Lowest level of a quantum-well structure with 250 meV barriers

In this cross-section the outer rectangles reach to infinity. The inner columns are 5, 5 and 6 nm wide, and the inner rows, from the top, 5 and 5 nm high.

  1    2    3    4    5
  6   [7]  [8]   9   10
 11  [12] [13] [14]  15
 16   17  [18]  19   20

Brackets mark the well material, with V = 0 and effective mass m = 0.067. Elsewhere V = 250 meV and m = 0.092. Bound the lowest level E of −∇·c∇ + V in the plane, where c = (38.1/m) meV·nm², and its binding energy below the continuum of the quantum wells. Where is the coarse lower bound's slack?

Bounds, including those on the binding energy, are rounded outwards (lower ones down, upper ones up). Gaps and binding energies come from the printed bounds.

In meV and nm, c = 568.7 in the well and 414.1 outside. Motion along any one column or row costs at least that line's one-dimensional lowest level ε.

line | well widths | ε ≥
column 1, 6, 11, 16 | no well | 250
column 2, 7, 12, 17 | 10 nm | 30.5
column 3, 8, 13, 18 | unbounded | 0
column 4, 9, 14, 19 | 5 nm | 75.8
column 5, 10, 15, 20 | no well | 250
row 1, 2, 3, 4, 5 | no well | 250
row 6, 7, 8, 9, 10 | 10 nm | 30.5
row 11, 12, 13, 14, 15 | 16 nm | 14.6
row 16, 17, 18, 19, 20 | 5 nm | 75.8

The outermost lines put the continuum's edge between 75.800 and 75.801. With ε as the potential along the other axis, and the smaller c throughout, the adiabatic bound is E ≥ 31.5 by columns and 40.4 by rows. Hard walls around a 10×10 nm rectangle give E ≤ 568.7×π²/50 ≤ 112.3, too high to show binding.

Hersch's method gives each shared border its own number p, and adds p∫ψ² over that border to the energy on one side and −p∫ψ² on the other, which changes nothing in total. Each rectangle then separates into intervals with these Robin coefficients at their ends (c∂ψ/∂n + pψ = 0), and E is at least the lowest rectangle's level. The table gives each interval's two coefficients and its ground state, with rounded constants and coordinates measured within the rectangle, and adds up the exact levels, each rounded down.

rectangle | x ends: ground state | y ends: ground state | level ≥
1 | (open, −204): exp(0.493x) | (−204, open): exp(−0.493y) | 250 − 100.5 − 100.5 = 49.0
2 | (204, −12): sin(0.207x + 0.40) | (−300, open): exp(−0.724y) | 250 + 17.7 − 217.4 = 50.3
3 | (12, 244): sin(0.255(5−x) + 0.41) | (−308, open): exp(−0.744y) | 250 + 26.9 − 229.1 = 47.8
4 | (−244, 214): cosh(0.589(6−x) + 1.4) | (−154, open): exp(−0.372y) | 250 − 143.8 − 57.3 = 48.9
5 | (−214, open): exp(−0.517x) | (−194, open): exp(−0.468y) | 250 − 110.6 − 90.9 = 48.5
6 | (open, −300): exp(0.724x) | (−14, 204): sin(0.203(5−y) + 0.39) | 250 − 217.4 + 17.0 = 49.6
7 | (300, −18): sin(0.209x + 0.38) | (−22, 300): sin(0.203(5−y) + 0.37) | 24.7 + 23.4 = 48.1
8 | (18, 216): sin(0.232(5−x) + 0.55) | (−40, 308): sin(0.175(5−y) + 0.31) | 30.5 + 17.4 = 47.9
9 | (−216, 126): cosh(0.522(6−x) + 0.67) | (−190, 154): cosh(0.460(5−y) + 1.1) | 250 − 112.9 − 87.6 = 49.5
10 | (−126, open): exp(−0.304x) | (−260, 194): cosh(0.628(5−y) + 0.96) | 250 − 38.4 − 163.5 = 48.1
11 | (open, −308): exp(0.744x) | (248, 14): sin(0.259y + 0.41) | 250 − 229.1 + 27.6 = 48.5
12 | (308, −40): sin(0.175x + 0.31) | (200, 22): sin(0.231y + 0.58) | 17.4 + 30.3 = 47.7
13 | (40, 98): cos(0.206x − 0.33) | (96, 40): cos(0.204y − 0.69) | 24.0 + 23.7 = 47.7
14 | (−98, 332): sinh(0.134(6−x) + 0.23) | (186, 190): cos(0.320y − 0.80) | −10.2 + 58.3 = 48.1
15 | (−332, open): exp(−0.802x) | (260, 260): sin(0.401y + 0.57) | 250 − 266.2 + 66.5 = 50.3
16 | (open, −146): exp(0.353x) | (open, −248): exp(0.599y) | 250 − 51.5 − 148.6 = 49.9
17 | (146, −208): cosh(0.503x + 0.87) | (open, −200): exp(0.483y) | 250 − 105.0 − 96.6 = 48.4
18 | (208, 220): cos(0.336x − 0.83) | (open, −96): exp(0.169y) | 64.3 − 16.3 = 48.0
19 | (−220, 124): cosh(0.532(6−x) + 0.64) | (open, −186): exp(0.449y) | 250 − 117.1 − 83.6 = 49.3
20 | (−124, open): exp(−0.299x) | (open, −260): exp(0.628y) | 250 − 37.2 − 163.3 = 49.5

Hence E ≥ 47.7, set by rectangles 12 and 13. Subdividing tightens this. Each row below uses the optimal p on its grid for the lower bound, and Rayleigh–Ritz with piecewise biquadratic functions for the upper one. Those end in exponential tails.

parts per inner side | per open side | numbers p | lower | upper | gap/binding | time
1 | 1 | 31 | 48.02 | 51.30 | 12% | 10 ms
2 | 2 | 142 | 48.96 | 49.60 | 2.4% | 30 ms
4 | 4 | 604 | 49.28 | 49.46 | 0.68% | 80 ms
8 | 8 | 2488 | 49.394 | 49.436 | 0.16% | 0.5 s
16 | 17 | 10676 | 49.423 | 49.434 | 0.042% | 2.1 s

It binds by 26.366 to 26.378 meV (the table divides by the first), where the adiabatic bound allows 35.5 and the certificate 28.2.

With undivided rectangles, the best p makes all 20 levels equal, and their Lagrange multipliers act as probabilities. On the best trial state the 20 inequalities have a total slack of 49.434 − 48.02 ≈ 1.4. The shares, uncertified, are:

rectangle | multiplier | trial probability | slack
13 | 29.5% | 30.5% | 11.9%
12 | 16.4% | 16.9% | 6.7%
8 | 16.0% | 16.7% | 5.8%
7 | 12.5% | 12.9% | 0.2%
18 | 11.5% | 9.6% | 11.0%
14 | 8.7% | 7.6% | 8.1%
17 | 1.3% | 1.5% | 23.3%
9 | 1.1% | 1.3% | 15.4%
19 | 1.2% | 1.2% | 15.5%
16 | <0.1% | <0.1% | 0.5%
the other ten together | 1.8% | 1.8% | 1.6%